Seven strictly correlated electrons in a dome-shaped cloud

In continuous three-dimensional space, seven electrons have a density ρ ∝ (1 − r²/4) for r < 2. Pairs at distance d repel with w = 1/d. V is the least mean repulsion of any plan, a joint distribution of the 7 positions with density ρ.

Bounds on V are rounded outwards (lower ones down, upper ones up), and percentages come from the printed numbers unless stated otherwise. Each ⟨1/r⟩_k is rounded up.

A simple plan puts electron k in the k-th concentric shell of unit charge, in a random direction. By Newton's theorem it sees the inner ones as central charges, so V ≤ Σ(k − 1)⟨1/r⟩_k ≤ 1·1.10 + 2·0.896 + 3·0.779 + 4·0.696 + 5·0.627 + 6·0.558 ≤ 14.5.

Upper bounds. The mean number N(r) within r is 1, 2, … at r = 0.796, 1.03, 1.21, 1.36, 1.52, 1.68. Cut ρ into 1400 thin shells of equal weight, deal them into 200 equally likely configurations, optimize each one's angles and rotate it at random. Placing electrons at N(r) = t, 1 + t, 2 + t, … for 0 < t < 1 gives V ≤ 11.5323, the zigzag t, 2 − t, 2 + t, 4 − t, 4 + t, … gives 11.4963, and annealing the deal gives 11.4892 (4 s).

Lower bounds. Suppose w ≥ g = u(r) + u(r′) + Σ_{l≤L} K_l(r, r′) P_l(cos θ) at all radii and mutual angles θ, where each kernel K_l is positive semidefinite. Summed over all pairs and self-pairs, its term is a sum of squared multipole moments, which average at least those of ρ (zero for l > 0). So V ≥ 6∫ρu + ½∬ρρK₀ − ½Σ∫ρK_l(r, r). A semidefinite program finds g in 18 radial splines, and interval arithmetic checks it everywhere, lowering it slightly where needed. Gaps to the best plan are relative to its repulsion:
L | unknowns | V ≥ | gap | time | g at r = r′ = 1.3
0 | 171 | 8.7857 | 24% | 5 s | 0.385
1 | 342 | 11.1670 | 2.8% | 6 s | 0.540 + 0.216 cos θ
2 | 513 | 11.4596 | 0.26% | 7 s | 0.584 + 0.279 cos θ + 0.080 P₂
3 | 684 | 11.4792 | 0.087% | 9 s | 0.602 + 0.312 cos θ + 0.117 P₂ + 0.023 P₃
4 | 855 | no gain | 0.087% | 10 s | 0.602 + 0.312 cos θ + 0.117 P₂ + 0.023 P₃
Terms of g under 0.0005 in size are left out.

So 11.4792 ≤ V ≤ 11.4892. What follows is uncertified. In the best plan, multipole fluctuations account for 2% of the unrounded gap (l = 0), 27% (l = 1), 8% (l = 2) and 19% (l = 3). The rest is any other l, w − g on the plan's pairs, and discretization.

The bound's derivative approximates the Kantorovich potential v = δV/δρ; a trap −v would balance the repulsion. The last three columns are averages over the best plan, for an electron at r and for the count within r:
r | N(r) | ρ | v − v(1.9) | r² × outward force | distance to nearest neighbour | count's variance
0.46 | 0.21 | 0.49 | 1.86 | 0.18 | 1.4 | 0.16
0.66 | 0.59 | 0.47 | 1.65 | 0.49 | 1.5 | 0.24
0.86 | 1.24 | 0.43 | 1.39 | 1.05 | 1.4 | 0.19
1 | 1.86 | 0.39 | 1.20 | 1.46 | 1.4 | 0.72
1.1 | 2.38 | 0.36 | 1.05 | 1.75 | 1.5 | 0.65
1.2 | 2.96 | 0.33 | 0.910 | 2.05 | 1.4 | 0.68
1.3 | 3.59 | 0.30 | 0.768 | 2.35 | 1.5 | 0.30
1.4 | 4.24 | 0.27 | 0.628 | 2.67 | 1.5 | 0.42
1.5 | 4.89 | 0.23 | 0.492 | 2.99 | 1.5 | 0.68
1.6 | 5.52 | 0.19 | 0.361 | 3.30 | 1.5 | 0.49
1.8 | 6.56 | 0.099 | 0.116 | 3.81 | 1.6 | 0.25
1.9 | 6.88 | 0.051 | 0 | 4.06 | 1.7 | 0.11

How closely the rounded series for g follow w at r = r′ = 1.3:
θ | w | L = 1 | L = 2 | L = 4
15° | 2.947 | 0.749 | 0.925 | 1.027
30° | 1.486 | 0.727 | 0.876 | 0.953
45° | 1.005 | 0.693 | 0.801 | 0.848
60° | 0.769 | 0.648 | 0.714 | 0.733
75° | 0.632 | 0.596 | 0.624 | 0.628
90° | 0.544 | 0.540 | 0.544 | 0.544
105° | 0.485 | 0.484 | 0.480 | 0.482
120° | 0.444 | 0.432 | 0.435 | 0.441
150° | 0.398 | 0.353 | 0.392 | 0.397
180° | 0.385 | 0.324 | 0.385 | 0.384

Each program's dual is a relaxed pair distribution. In any plan 7 + 2⟨Σ_{i<j} P_l(cos θ)⟩ is a mean square, but these distributions need to keep it nonnegative only for l ≤ L:
l | L = 1 | L = 2 | L = 4 | plan
1 | 0.1 | 0.1 | 0.2 | 0.2
2 | −12 | 0.2 | 0.2 | 0.3
3 | 16 | −4 | 0.4 | 0.7
4 | 17 | 26 | 18 | 16
5 | −2.6 | 1.0 | 5 | 7
6 | 1.9 | 8 | 7 | 6

Some of the plan's configurations, as radii and angles from the outermost, with their repulsion before rounding:
1.6 at 0°, 1.6 at 99°, 1.6 at 99°, 1.2 at 86°, 1.2 at 86°, 1.2 at 172°, 0.36 at 61°: repulsion 11.5
1.7 at 0°, 1.6 at 108°, 1.6 at 103°, 1.2 at 84°, 1.1 at 81°, 1.1 at 168°, 0.52 at 60°: repulsion 11.5
1.8 at 0°, 1.7 at 119°, 1.5 at 98°, 1.3 at 86°, 1.0 at 75°, 0.95 at 163°, 0.62 at 59°: repulsion 11.5
1.8 at 0°, 1.7 at 122°, 1.5 at 102°, 1.2 at 83°, 1.0 at 159°, 0.90 at 72°, 0.70 at 63°: repulsion 11.5
1.9 at 0°, 1.4 at 140°, 1.4 at 142°, 1.3 at 93°, 1.3 at 92°, 0.77 at 65°, 0.76 at 64°: repulsion 11.5